Carrying a lower bound's operators from one molecule to another: three empty orbitals and three lone pairs of the molecule N=BO with its N–B bond stretched to 2.35 Å

The molecule BH₂NO (SMILES N=BO), with its N–B bond stretched from 1.25 to 2.35 Å. We keep 6 electrons in 6 localized RHF/6-31G* orbitals, and freeze the other 16. Filled in the mean field: 1 = s(B), 2 = sp(N), 3 = p(N). Empty: 4 = p(B), 5 = p′(B), 6 = p′(N).

Let a_p and b_p remove an up and a down electron from orbital p, and E_pq = a_p†a_q + b_p†b_q. Then H = Σ h_pq E_pq + ½ Σ (pq|rs) (E_pq E_rs − δ_qr E_ps) is defined by these rounded integrals, with h_pq = h_qp and (pq|rs) = (qp|rs) = (rs|pq). Any others are set to zero. That can drop small repulsion integrals. With that and the rounding, this H is only a model of the active space. Energies are in millihartree.
h11 = −1984, h22 = −3222, h33 = −2724, h44 = −1502, h55 = −1464, h66 = −2783, h12 = −136, h13 = 1, h14 = −23, h15 = 34, h16 = −201, h24 = 32, h25 = −43, h26 = −53, h34 = 66, h35 = 58, h45 = −2, h46 = 11, h56 = −17
(11|11) = 493, (11|22) = 302, (11|33) = 263, (11|44) = 441, (11|55) = 434, (11|66) = 286, (22|22) = 760, (22|33) = 630, (22|44) = 239, (22|55) = 237, (22|66) = 654, (33|33) = 656, (33|44) = 212, (33|55) = 210, (33|66) = 609, (44|44) = 478, (44|55) = 429, (44|66) = 228, (55|55) = 473, (55|66) = 226, (66|66) = 701
(12|12) = 8, (13|13) = 3, (14|14) = 82, (15|15) = 78, (16|16) = 29, (23|23) = 106, (24|24) = 2, (25|25) = 2, (26|26) = 109, (34|34) = 4, (35|35) = 3, (36|36) = 34, (45|45) = 23, (46|46) = 5, (56|56) = 5
(11|12) = 6, (11|14) = −3, (11|15) = 3, (11|16) = −49, (11|24) = 3, (11|25) = −4, (11|26) = 24, (11|34) = 10, (11|35) = 9, (22|12) = 12, (22|14) = 9, (22|15) = −12, (22|16) = 71, (22|24) = −15, (22|25) = 20, (22|26) = −2, (22|34) = −28, (22|35) = −24, (33|12) = 7, (33|14) = 4, (33|15) = −7, (33|16) = 69, (33|24) = −12, (33|25) = 16, (33|26) = 7, (33|34) = −32, (33|35) = −28, (33|45) = 2, (44|12) = −3, (44|14) = 4, (44|15) = −3, (44|16) = −51, (44|24) = 4, (44|25) = −5, (44|26) = 15, (44|34) = 13, (44|35) = 9, (55|12) = −3, (55|14) = 2, (55|15) = −8, (55|16) = −51, (55|23) = −2, (55|24) = 4, (55|25) = −5, (55|26) = 15, (55|34) = 10, (55|35) = 11, (66|12) = 9, (66|14) = 2, (66|15) = −4, (66|16) = 81, (66|24) = −13, (66|25) = 17, (66|26) = 18, (66|34) = −28, (66|35) = −25, (66|46) = 2
(12|14) = 2, (12|15) = −2, (12|16) = 2, (12|26) = 23, (12|46) = −2, (12|56) = 2, (13|14) = 6, (13|15) = 6, (13|23) = 3, (13|36) = 7, (13|46) = −2, (13|56) = −2, (14|23) = 8, (14|24) = −6, (14|26) = −6, (14|45) = −3, (14|46) = −18, (15|23) = 7, (15|25) = −5, (15|26) = 6, (15|56) = −18, (16|24) = −4, (16|25) = 5, (16|34) = −8, (16|35) = −7, (23|24) = −7, (23|25) = −6, (23|34) = −2, (23|35) = 3, (23|36) = 5, (25|35) = −2, (26|46) = −2, (26|56) = 3, (34|35) = 3, (36|46) = −3, (36|56) = −2

E₀ is the lowest energy of this finite-basis H for 6 electrons with total spin 0. ⟨H⟩ is linear in the moments γ_pq = ⟨E_pq⟩ and Γ(pq|rs) = ⟨E_pq E_rs⟩ − δ_qr γ_ps, the spin-free one- and two-electron reduced density matrices (RDMs). As H is real, we can take the state to be real, with γ_pq = γ_qp and Γ(pq|rs) = Γ(rs|pq) = Γ(qp|sr). Minimizing ⟨H⟩ over all values of the moments that meet a chosen set of necessary conditions is a semidefinite program, and gives a lower bound (the variational 2-RDM method, or bootstrap).

Our operators are the excitations E_pq, the triplet excitations M_pq = √6 b_p†a_q, the singlet pairs S_pq = b_q a_p + b_p a_q, the triplet pairs T_pq = √6 a_q a_p, the hole pairs S† and T†, and c_p = √2 a_p and c†. The square roots only clear fractions. Averaging a state over all directions of its spin leaves γ and Γ unchanged, so we always do so, for trial states too. Then γ and Γ determine the averages of our operators' products. Normal ordering gives
⟨E_pq†E_rs⟩ = δ_pr γ_qs + Γ(qp|rs)
⟨M_pq†M_rs⟩ = 3δ_pr γ_qs − Γ(qp|rs) − 2Γ(qs|rp)
⟨S_pq†S_rs⟩ = Γ(pr|qs) + Γ(ps|qr)

The N-representability conditions that we impose are:
- Sum rules, two for the number of electrons and one for the total spin: Σ γ_pp = 6, Σ_r Γ(pq|rr) = 5γ_pq and Σ_r Γ(pr|rq) = −γ_pq.
- Box bounds: 0 ≤ γ_pp ≤ 2, 0 ≤ Γ(pp|qq) ≤ 4, and any other γ is within ±1 and Γ within ±2.
- ⟨A†A⟩ ≥ 0 for each single operator A above.
- The square O†O has ⟨O†O⟩ ≥ 0 for every real combination O of the operators in a chosen basis, so that their moment matrix ⟨A†B⟩ is positive semidefinite. It has a block for each type of operator, and the constant 1 counts as type E. Complete blocks give the P (S, T), Q (S†, T†) and G (E, M) conditions.

This H is small enough to diagonalize, so we do that first. To make a trial state, we take the main kets of the exact lowest state, and optimize and round their amplitudes. This trial state, which we don't normalize, gives an upper bound. In its kets, pq creates the singlet pair a_p†b_q† + a_q†b_p†, and pp creates a_p†b_p†.
ψ = 100|11 22 33⟩ − 30|11 22 66⟩ − 16|22 33 44⟩ − 13|22 33 55⟩ + 11|16 22 34⟩ − 10|11 33 66⟩ + 7|16 22 35⟩ + 5|11 22 34⟩ + 5|22 44 66⟩ + 4|14 22 36⟩ + 4|22 55 66⟩ + 3|11 22 35⟩ + 3|15 22 36⟩ − 3|22 33 66⟩ − 2|12 33 44⟩ − 2|12 33 55⟩ − 2|12 33 66⟩ + 2|16 22 33⟩ − |11 26 34⟩ − |11 26 35⟩ − |12 33 46⟩ + |12 33 56⟩ + |16 22 44⟩ + |16 22 55⟩ + |33 44 66⟩ + |33 55 66⟩
Its energy is U ≈ −9455.126, and its correlation energy, counted from its first ket, is 50. The orbitals hold 1.87, 1.98, 1.79, 0.08, 0.05 and 0.22 electrons, each rounded separately. By the gap we mean U minus the lower bound, and by a gain or loss a rise or fall of the lower bound. We also solve with complete blocks beforehand, and use that bound and E₀ to judge our progress and decide when to stop.

We start from the 61 operators that come nearest to annihilating ψ, and add 10 by a quick search that, after each solve, takes the candidate with the highest estimated gain per operator. That gives this basis:
Block E: 1, E11, E14, E15, E21, E22, E23, E24, E25, E26, E32, E34, E35, E44, E45, E55, E61, E62, E65
Block M: M11, M15, M16, M21, M22, M23, M24, M25, M26, M34, M35, M44, M45, M55, M61, M65
Block S: all but S12, S13, S22, S23, S24, S26, S33, S34 and S66
Block S†: S12†, S14†, S22†, S23†, S24†, S25†, S26†, S36†
Block T: T14, T15, T35, T45, T46, T56
Block T†: T12†, T13†, T23†, T24†, T25†, T26†, T36†
Block c: c4, c5
Block c†: c2†
The bound is then −10084.

At each step we look for single operators or small groups that would rule out the current minimizer, and shortlist them, mainly by cheap estimates that use ψ. We try each candidate by solving again, and keep the one that raises the bound most per operator. Those that we show or work through are picked afterwards: the winner, and a sample that favours large gains and violations. Choices are made before rounding, and ties or very near ties are broken arbitrarily. Gains, losses and computed bounds follow from the rounded gaps, so a very small gain or loss shows as zero. Moments, matrix entries, weights and other diagnostics are each rounded from unrounded values, so they can disagree in the last digits, or show as zero when small. Numbers are computed in floating point unless they are called proved. Proved bounds are rounded outwards, and the windows between them come from the printed numbers, as do percentages. By the minimizer we mean the optimal moments, taken near their analytic centre if they aren't unique.

In tables, O combines the new operators, and perhaps some already in the basis, so that its square has a negative average at the minimizer.

Steps 1 to 24, showing only what we keep:
step | gap | add | O | ⟨O†O⟩ | in ψ | gain
1 | 629 | E16 | E25 + 0.8 E16 | −2.7 | 0.06 | 120
2 | 509 | S33, S66 | S33 + S55 + S66 | −24 | 1.9 | 174
3 | 335 | S12 | S55 − 0.9 S12 | −6.0 | 1.5 | 58
4 | 277.1 | S34 | S34 − S66 | −7.0 | 0.56 | 52.4
5 | 224.7 | E36 | E36 + 0.7 E14 + 0.7 E15 | −5.3 | 0.24 | 38.7
6 | 186.0 | E12 | E21 + 0.9 E12 | −2.8 | 0.13 | 35.7
7 | 150.3 | E33 | E24 − E25 + E33 | −5.7 | 3.5 | 27.4
8 | 122.9 | S66† | S24† − 0.8 S66† | −5.2 | 2.2 | 21.3
9 | 101.6 | S33† | S22† + 0.9 S33† + 0.7 S66† | −1.9 | 0.39 | 25.4
10 | 76.2 | S16† | S24† − 0.9 S16† | −3.2 | 0.13 | 19.3
11 | 56.9 | S55† | S23† − 0.6 S55† | −3.5 | 1.4 | 11.8
12 | 45.1 | S13† | S23† + 0.5 S13† | −0.14 | 0.011 | 5.3
13 | 39.8 | S22 | S44 + 0.6 S22 | −3.2 | 1.5 | 4.4
14 | 35.4 | E41 | E14 + 0.3 E32 + 0.2 E41 | −0.061 | 0.024 | 2.4
15 | 33.0 | E51 | E15 + 0.3 E32 + 0.2 E51 | −0.043 | 0.030 | 2.6
16 | 30.4 | E13 | E15 − E65 + 0.9 E13 + 0.2 E51 | −0.27 | 0.16 | 3.5
17 | 26.85 | S11† | S11† + 0.9 S33† + 0.5 S66† | −0.38 | 0.30 | 2.48
18 | 24.37 | E31 | E15 + E31 + 0.9 E25 | −0.47 | 0.24 | 1.95
19 | 22.42 | E64 | E64 − 0.7 E31 + 0.7 E65 | −0.33 | 0.019 | 1.99
20 | 20.43 | S44† | S11† + 0.2 S44† + 0.2 S66† + 0.1 S55† | −0.058 | 0.12 | 0.78
21 | 19.65 | E63 | E14 + 0.6 E36 + 0.3 E63 + 0.2 E41 | −0.093 | 0.019 | 0.77
22 | 18.88 | S13 | S46 + 0.6 S56 − 0.5 S13 | −0.26 | 0.15 | 1.51
23 | 17.37 | S34† | S22† + 0.6 S16† − 0.4 S34† + 0.2 S66† | −0.047 | 0.050 | 0.66
24 | 16.71 | E43, E53 | E16 + 0.5 E26 − 0.3 E43 − 0.2 E53 − 0.1 E11 + 0.1 E61 | −0.046 | 0.10 | 1.03

With 26 operators added, the gap is 15.68. We stop here, and accept this gap against the 8.15 that complete blocks would leave. We try removing each operator in turn, and drop 31 that add little. We keep these, with a gap of 16.91:
Block E: all but E42, E46, E52, E54, E56 and E66
Block M: M11, M21, M22, M25, M44, M45
Block S: all but S23, S24, S25, S26 and S35
Block S†: all but S14†, S15†, S24†, S25†, S35†, S45†, S46† and S56†

The dual solution is a certificate: it writes ⟨H⟩ as the bound plus nonnegative terms, such as weighted squares. A term's slack is its value in ψ, so the slacks add up to the gap and show where the bound, or ψ, falls short. In a tight certificate, an operator's square can therefore have a large weight only if the operator nearly annihilates ψ. A certificate's split into squares isn't unique, so squares that we quote in different places can come from different splits.

The sum-of-squares certificate for the conditions that we chose, rounded to rational numbers and verified in exact arithmetic, proves E₀ ≥ −9472.04. These are some of its main squares:
weight | operator | slack
267 | E55 + 0.98 E44 + 0.95 E11 − 2.28 + … | 2.5
100 | S22† + 0.29 S33† + 0.23 S66† + 0.12 S16† + … | 0.7
56 | S44 + 0.22 S11 − 0.13 S16 − 0.09 S12 + … | 0.7
30 | S11† + 0.53 S12† − 0.29 S16† + 0.15 S44† + … | 1.0
The sum E11 + E44 + E55 counts the electrons in s(B), p(B) and p′(B) together, and that number fluctuates much less than its parts: its variance is 0.012 in ψ, against 0.077 for E55 alone.
To see why S22† and S66† go together, note that S22†|11 33 66⟩ = S66†|11 22 33⟩. These kets have amplitudes −10 and 100 in ψ, so they cancel in S22† + 0.1 S66†. Its square averages to 0.00043 in ψ, against 0.034 for S22† alone.
Note that S44|22 33 44⟩ = S11|11 22 33⟩. These kets have amplitudes −16 and 100 in ψ, so they cancel in S44 + 0.16 S11. Its square averages to 0.0041 in ψ, against 0.10 for S44 alone.

With the trial state, we have proved −9472.04 ≤ E₀ ≤ −9455.12, a window of 16.92, or 34% of ψ's correlation energy. Our earlier diagonalization gave E₀ ≈ −9456.22, so the lower bound is off by 15.82 and the upper by 1.10.

The next molecule: MnO(NH)₂⁺, trigonal planar at the metal, with its Mn–O bond stretched from 1.59 to 4.00 Å. It lies in the yz plane. We keep 6 electrons in 6 localized RHF/def2-SVP orbitals, and freeze the other 42. Filled in the mean field: 1 = py(O), 2 = dxy(Mn), 3 = p(N5). Empty: 4 = px(O) − px(N5), 5 = px(O) − px(N3), 6 = dyz(Mn). We choose molecules whose active orbitals, when localized, have the same pattern of σ and π bonds, if any. We number each one's orbitals to match the last as well as we can, by their integrals and mean-field density, and carry each operator over by those numbers. H now has these integrals:
h11 = −2025, h22 = −2348, h33 = −2205, h44 = −2219, h55 = −1716, h66 = −2232, h24 = −26, h25 = 182, h36 = −64, h45 = −101
(11|11) = 817, (11|22) = 126, (11|33) = 125, (11|44) = 247, (11|55) = 247, (11|66) = 129, (22|22) = 657, (22|33) = 332, (22|44) = 327, (22|55) = 327, (22|66) = 653, (33|33) = 584, (33|44) = 455, (33|55) = 193, (33|66) = 348, (44|44) = 466, (44|55) = 217, (44|66) = 328, (55|55) = 466, (55|66) = 328, (66|66) = 757
(14|14) = 9, (15|15) = 9, (23|23) = 5, (24|24) = 65, (25|25) = 65, (26|26) = 24, (34|34) = 22, (36|36) = 34, (45|45) = 53, (46|46) = 7, (56|56) = 7
(11|24) = 7, (11|25) = −7, (11|36) = 6, (11|45) = 138, (22|24) = 116, (22|25) = −116, (22|36) = 58, (22|45) = −81, (33|24) = −56, (33|25) = −26, (33|36) = −62, (33|45) = −57, (44|24) = −46, (44|25) = −30, (44|36) = −36, (44|45) = −23, (55|24) = 30, (55|25) = 46, (55|36) = 19, (55|45) = −23, (66|24) = 116, (66|25) = −116, (66|36) = 72, (66|45) = −80
(14|15) = 9, (23|26) = 4, (23|34) = −7, (23|46) = 3, (23|56) = −2, (24|25) = −40, (24|36) = 36, (24|45) = −5, (25|36) = −20, (25|45) = 5, (26|34) = 3, (26|35) = −2, (26|46) = 7, (26|56) = −7, (34|35) = −2, (34|46) = −6, (46|56) = −3

As before, we first diagonalize H, solve with complete blocks, and make a trial state:
ψ = 10|13 22 44⟩ + 8|13 22 45⟩ + 3|13 22 55⟩ + 2|13 25 44⟩ − 2|13 44 55⟩ + |15 22 34⟩ + |16 22 44⟩ + |16 25 44⟩
Its energy is U ≈ −8912.223. The orbitals hold 1.00, 1.92, 0.99, 1.45, 0.63 and 0.01 electrons.

With the same 66 operators, the bound is −9272 and the gap is 360. This is what removing some of them would lose, for the last H and for this one:
operator | loss before | loss now
E63 | 1.82 | 236
M21 | 0.96 | 0
S15 | 1.95 | 0
S33 | 0.96 | 2
S56 | 2.20 | 6
S66 | 1.94 | 16
S12† | 3.34 | 0
S23† | 1.13 | 4
S34† | 0.64 | 4

Step 1. The gap is 360. We try 29 candidates, and show 8.
(a) The minimizer has Γ(24|33) = 1.15 (−0.13 in ψ; coefficient −112 in ⟨H⟩, counting every term with this moment) and Γ(22|33) = 1.03 (1.91 in ψ). For A = S46, B = S23 and C = S34,
⟨A†A⟩ = Γ(44|66) + Γ(46|64) = 0.14
⟨A†B⟩ = Γ(24|36) + Γ(26|34) = −0.50, ⟨B†B⟩ = Γ(22|33) + Γ(23|32) = 0.51
⟨A†C⟩ = Γ(34|46) + Γ(36|44) = 0.35, ⟨B†C⟩ = Γ(23|34) + Γ(24|33) = 0.63, ⟨C†C⟩ = Γ(33|44) + Γ(34|43) = 0.90
So O = A + 0.9B − 0.6C has ⟨O†O⟩ = −1.1, against 1.0 in ψ.
Adding S23 gains 8.
(b) The minimizer has Γ(25|55) = −1.21 (−0.03 in ψ; coefficient 92 in ⟨H⟩), Γ(22|55) = 0.99, Γ(25|52) = −0.27 and Γ(55|55) = 0.63. For O = S25 + 0.9 S55,
⟨O†O⟩ = [Γ(22|55) + Γ(25|52)] + 1.62Γ(55|55) + 3.6Γ(25|55) = 0.72 + 1.02 − 4.36 = −2.62, against 0.69 in ψ.
Adding S25 gains 112.
(c) The minimizer has Γ(25|45) = −2 (0.00 in ψ; coefficient 10 in ⟨H⟩), γ22 = 0.73, γ55 = 1.29, Γ(44|55) = 1.56 and Γ(45|54) = −0.31. For O = M45 − M52,
⟨O†O⟩ = [3γ55 − 2Γ(44|55) − Γ(45|54)] + [3γ22 − 2Γ(22|55) − Γ(25|52)] + 6Γ(25|45) = 1.06 + 0.48 − 12.00 = −10.46, against 4.2 in ψ.
Adding M52 gains 18.
Gains from other candidates: E52 → 110; M54 → 24; S24† → 41; T26, T46 and T56 → 21; T24† and T45† → 24.
We keep S25, which takes a singlet pair from dxy(Mn) and px(O) − px(N3).

Step 2. The gap is 248.4. We try 30 candidates, and show 10.
(a) The minimizer has Γ(24|44) = 0.83 (−0.13 in ψ; coefficient −92 in ⟨H⟩) and γ22 = 1.10 (1.92 in ψ). For A = E42, B = E44, C = E22 and D = E24,
⟨A†A⟩ = γ22 + Γ(24|42) = 0.97
⟨A†B⟩ = γ24 + Γ(24|44) = 1.07, ⟨B†B⟩ = γ44 + Γ(44|44) = 1.95
⟨A†C⟩ = Γ(22|24) = −0.50, ⟨B†C⟩ = Γ(22|44) = 1.06, ⟨C†C⟩ = γ22 + Γ(22|22) = 1.93
⟨A†D⟩ = Γ(24|24) = −0.32, ⟨B†D⟩ = Γ(24|44) = 0.83, ⟨C†D⟩ = γ24 + Γ(22|24) = −0.26, ⟨D†D⟩ = γ44 + Γ(24|42) = 1.11
So O = A − 0.9B + 0.7C + 0.7D has ⟨O†O⟩ = −1.7, against 1.1 in ψ.
Adding E42 gains 67.6.
(b) The minimizer has Γ(25|45) = −2 (0.00 in ψ; coefficient 10 in ⟨H⟩), γ22 = 1.10, γ55 = 0.97, Γ(25|52) = −0.62 and Γ(45|54) = 0.42. For O = E52 + 0.8 E45,
⟨O†O⟩ = [γ22 + Γ(25|52)] + 0.64[γ55 + Γ(45|54)] + 1.6Γ(25|45) = 0.48 + 0.89 − 3.20 = −1.83, against 2.1 in ψ.
Adding E52 gains 46.8.
(c) The minimizer has Γ(22|55) = 1.04 and Γ(44|55) = 1.05. For O = M45 − 0.9 M52,
⟨O†O⟩ = [3γ55 − 2Γ(44|55) − Γ(45|54)] + 0.81[3γ22 − 2Γ(22|55) − Γ(25|52)] + 5.4Γ(25|45) = 0.39 + 1.49 − 10.80 = −8.92, against 3.5 in ψ.
Adding M52 gains 21.2.
Gains from other candidates: E56 → 1.8; M24 → 6.2; M54 → 19.1; S24 → 27.6; S24† → 28.9; S25† → 1.5; T24†, T25† and T45† → 7.8.
We keep E42, which moves an electron from dxy(Mn) to px(O) − px(N5).

Steps 3 and 4, showing only what we keep:
step | gap | add | O | ⟨O†O⟩ | in ψ | gain
3 | 180.8 | E54 | E25 + 0.9 E54 − 0.4 E22 | −2.4 | 0.78 | 89.3
4 | 91.5 | E52 | E55 + 0.9 E25 − 0.5 E44 + 0.5 E52 − 0.5 E54 | −0.38 | 0.36 | 24.9

With 4 operators added, the gap is 66.6. We stop here, and accept this gap against the 35.5 that complete blocks would leave. We try removing each operator in turn, and drop 30 that add little. We keep these, with a gap of 71.9:
Block E: all but E12, E13, E16, E21, E31, E46, E53, E56, E61 and E66
Block S: S22, S25, S33, S34, S36, S44, S45, S46, S55, S66
Block S†: S11†, S22†, S44†

The sum-of-squares certificate for the conditions that we chose, rounded to rational numbers and verified in exact arithmetic, proves E₀ ≥ −8984.2. These are some of its main squares:
weight | operator | slack
549 | E11 + 0.41 E55 + 0.4 E44 − 2.46 + … | 9
215 | E33 + 0.79 E44 − 0.4 E36 − 2.25 + … | 24
89 | E55 + 0.69 E25 − 0.27 E54 − 0.61 + … | 5
14 | E65 − 0.87 E64 − 0.42 E62 − 0.15 E23 + … | 6
Note that E11|13 22 45⟩ = |13 22 45⟩. So this ket of ψ is annihilated by E11 − 1. Its square averages to 0 in ψ, against 1.0 for E11 alone.

With the trial state, we have proved −8984.2 ≤ E₀ ≤ −8912.2, a window of 72.0. Our earlier diagonalization gave E₀ ≈ −8915.7, so the lower bound is off by 68.5 and the upper by 3.5.

Here is a summary, with the gap that each H has if we give it the final basis, or complete blocks:
molecule | gap at first | added | dropped | kept | gap then | with the final basis | with complete blocks
1 | 629 | 26 | 31 | 66 | 16.91 | 2478 | 8.15
2 | 360 | 4 | 30 | 40 | 71.9 | 71.9 | 35.5